Bounds from the relative motion of a pair: 7 bosons in a 3D trap at coupling 3

In the 3D continuum and in oscillator units, 7 bosons have H = Σ (pᵢ² + rᵢ²)/2 + Σ 3/rᵢⱼ, with 21 pairs. Bound the lowest energy E.

Final and intermediate bounds are rounded outwards (lower ones down, upper ones up), with their coefficients rounded in the safe direction. Gaps come from the printed bounds.

1. Hall and Post's identity. Σ pᵢ² = ((Σ pᵢ)² + Σ (pᵢ − pⱼ)²)/7, and the same holds for positions. So H is the centre of mass, at 3/2, plus 2/7 of a sum over pairs of h = −∇² + r²/4 + 21/(2r).

2. The pair. If φu > 0 and Q = r(h − ε)(φu)/φ ≥ 0, then h ≥ ε at that angular momentum, by Barta's inequality. The polynomial u is the series solution of Q = 0, cut off and rounded down.
ε = 6.2, φ = exp(−0.14r²): Q = −ru″ − (2 − 0.56r²)u′ + (10.5 − 5.36r + 0.1716r³)u.
Then u = 1 + 5.25r gives Q ≥ 49.76r − 25.2r² + 0.1716r³ + 0.9009r⁴ ≥ r(r − 2.991)²(5.5607 + 0.9009r), term by term.
ε = 6.51, φ = exp(−0.215r²): Q = −ru″ − (2 − 0.86r²)u′ + (10.5 − 5.22r + 0.0651r³)u.
Then u = 1 + 5.25r + 8.31r² + 5.36r³ gives Q ≥ 0.045r + 0.045r² + 27.26r³ − 13.81r⁴ + 0.5409r⁵ + 0.3489r⁶ ≥ r³(r − 3.153)²(2.7410 + 0.3489r), term by term.
ε = 6.574, φ = exp(−0.235r²): Q = −ru″ − (2 − 0.94r²)u′ + (10.5 − 5.164r + 0.0291r³)u.
Then u = 1 + 5.25r + 8.32r² + 5.43r³ + 1.48r⁴ gives Q ≥ 0.041r + 0.024r² + 0.1212r³ + 2.964r⁴ − 1.836r⁵ + 0.1580r⁶ + 0.04306r⁷ ≥ r⁴(r − 2.741)²(0.39405 + 0.04306r), term by term.
The first polynomial gives E ≥ 3/2 + 6·6.2 = 38.7, and the last E ≥ 3/2 + 6·6.574 ≥ 40.94.

3. A trial state. With all 7 in exp(−r²/2), the relative motion has the oscillator energy 9, half of it kinetic, and Σ⟨1/rᵢⱼ⟩ = 21·√(2/π) ≤ 16.756.

4. The upper bound. Stretching only the relative coordinates by t gives ⟨H⟩ ≤ 3/2 + 9/(2t²) + 9t²/2 + 50.268/t. At t = 1.83, E ≤ 45.39.

Result: 40.94 ≤ E ≤ 45.39. Relative to the trial energy's rise above the free level, 45.39 − 21/2 = 34.89, the gaps are 19.2% (first polynomial) and 12.8% (last polynomial). The pair's numerical solution, which guided each ε, would raise 40.94 to 41.11 (uncertified).

Second case. 7 bosons have H = Σ (pᵢ² + rᵢ²)/2 + Σ 4.3/rᵢⱼ, with 21 pairs.

1. Hall and Post's identity. Σ pᵢ² = ((Σ pᵢ)² + Σ (pᵢ − pⱼ)²)/7, and the same holds for positions. So H is the centre of mass, at 3/2, plus 2/7 of a sum over pairs of h = −∇² + r²/4 + 15.05/r.

2. The pair.
ε = 7.6, φ = exp(−0.1r²): Q = −ru″ − (2 − 0.4r²)u′ + (15.05 − 7r + 0.21r³)u.
Then u = 1 + 7.5r gives Q ≥ 0.05 + 105r − 49.5r² + 0.21r³ + 1.57r⁴ ≥ r(r − 3.20)²(10.25 + 1.57r), term by term.
ε = 7.93, φ = exp(−0.175r²): Q = −ru″ − (2 − 0.7r²)u′ + (15.05 − 6.88r + 0.1275r³)u.
Then u = 1 + 7.52r + 17.7r² + 18.3r³ gives Q ≥ 0.01 + 0.096r + 0.3114r² + 178.5r³ − 86.52r⁴ + 2.256r⁵ + 2.333r⁶ ≥ r³(r − 3.21)²(17.23 + 2.333r), term by term.
ε = 8.05, φ = exp(−0.21r²): Q = −ru″ − (2 − 0.84r²)u′ + (15.05 − 6.79r + 0.0736r³)u.
Then u = 1 + 7.52r + 17.7r² + 18.4r³ + 9.32r⁴ gives Q ≥ 0.01 + 0.186r + 0.841r² + 0.1466r³ + 62.25r⁴ − 30.67r⁵ + 1.354r⁶ + 0.6859r⁷ ≥ r⁴(r − 3.26)²(5.826 + 0.6859r), term by term.
ε = 8.128, φ = exp(−0.245r²): Q = −ru″ − (2 − 0.98r²)u′ + (15.05 − 6.658r + 0.0099r³)u.
Then u = 1 + 7.525r + 17.76r² + 18.71r³ + 9.907r⁴ + 2.653r⁵ + 0.3090r⁶ gives Q ≥ 0.03325r + 0.04105r² + 0.01892r³ + 0.021067r⁴ + 0.000108r⁵ + 0.17170r⁶ − 0.14233r⁷ + 0.026264r⁸ + 0.0030591r⁹ ≥ r⁶(r − 2.01)²(0.03856 + 0.0030591r), term by term.
The first polynomial gives E ≥ 3/2 + 6·7.6 = 47.1, and the last E ≥ 3/2 + 6·8.128 ≥ 50.26.

3. A trial state. As in the last case.

4. The upper bound. Stretching only the relative coordinates by t gives ⟨H⟩ ≤ 3/2 + 9/(2t²) + 9t²/2 + 72.051/t. At t = 2.04, E ≤ 56.63.

Result: 50.26 ≤ E ≤ 56.63. Relative to the trial energy's rise above the free level, 56.63 − 21/2 = 46.13, the gaps are 20.7% (first polynomial) and 13.8% (last polynomial). The pair's numerical solution would raise 50.26 to 50.37 (uncertified).

Third case. 7 bosons have H = Σ (pᵢ² + rᵢ²)/2 + Σ 7/rᵢⱼ, with 21 pairs.

1. Hall and Post's identity. Σ pᵢ² = ((Σ pᵢ)² + Σ (pᵢ − pⱼ)²)/7, and the same holds for positions. So H is the centre of mass, at 3/2, plus 2/7 of a sum over pairs of h = −∇² + r²/4 + 49/(2r).

2. The pair.
ε = 10.3, φ = exp(−0.08r²): Q = −ru″ − (2 − 0.32r²)u′ + (24.5 − 9.82r + 0.2244r³)u.
Then u = 1 + 12r gives Q ≥ 0.5 + 284r − 114r² + 0.224r³ + 2.69r⁴ ≥ r(r − 3.731)²(20.296 + 2.69r), term by term.
ε = 10.5, φ = exp(−0.12r²): Q = −ru″ − (2 − 0.48r²)u′ + (24.5 − 9.78r + 0.1924r³)u.
Then u = 1 + 12r + 47r² + 86r³ gives Q ≥ 0.5 + 2.22r + 7.9r² + 1690r³ − 715r⁴ + 9.04r⁵ + 16.5r⁶ ≥ r³(r − 3.623)²(128.59 + 16.5r), term by term.
ε = 10.69, φ = exp(−0.17r²): Q = −ru″ − (2 − 0.68r²)u′ + (24.5 − 9.67r + 0.1344r³)u.
Then u = 1 + 12.2r + 48.2r² + 89.2r³ + 89.2r⁴ gives Q ≥ 0.1 + 0.03r + 0.822r² + 0.9924r³ + 1506r⁴ − 613.5r⁵ + 11.98r⁶ + 11.98r⁷ ≥ r⁴(r − 3.812)²(103.31 + 11.98r), term by term.
ε = 10.86, φ = exp(−0.22r²): Q = −ru″ − (2 − 0.88r²)u′ + (24.5 − 9.54r + 0.0564r³)u.
Then u = 1 + 12.2r + 48.2r² + 89.6r³ + 91.0r⁴ + 53.7r⁵ + 18.3r⁶ gives Q ≥ 0.1 + 0.16r + 0.048r² + 0.2604r³ + 0.9480r⁴ + 1.948r⁵ + 177.3r⁶ − 72.83r⁷ + 3.028r⁸ + 1.032r⁹ ≥ r⁶(r − 3.970)²(11.222 + 1.032r), term by term.
The first polynomial gives E ≥ 3/2 + 6·10.3 = 63.3, and the last E ≥ 3/2 + 6·10.86 = 66.66.

3. A trial state. As in the last case.

4. The upper bound. Stretching only the relative coordinates by t gives ⟨H⟩ ≤ 3/2 + 9/(2t²) + 9t²/2 + 117.30/t. At t = 2.4, E ≤ 77.08.

Result: 66.66 ≤ E ≤ 77.08. Relative to the trial energy's rise above the free level, 77.08 − 21/2 = 66.58, the gaps are 20.7% (first polynomial) and 15.7% (last polynomial). The pair's numerical solution would raise 66.66 to 67.04 (uncertified).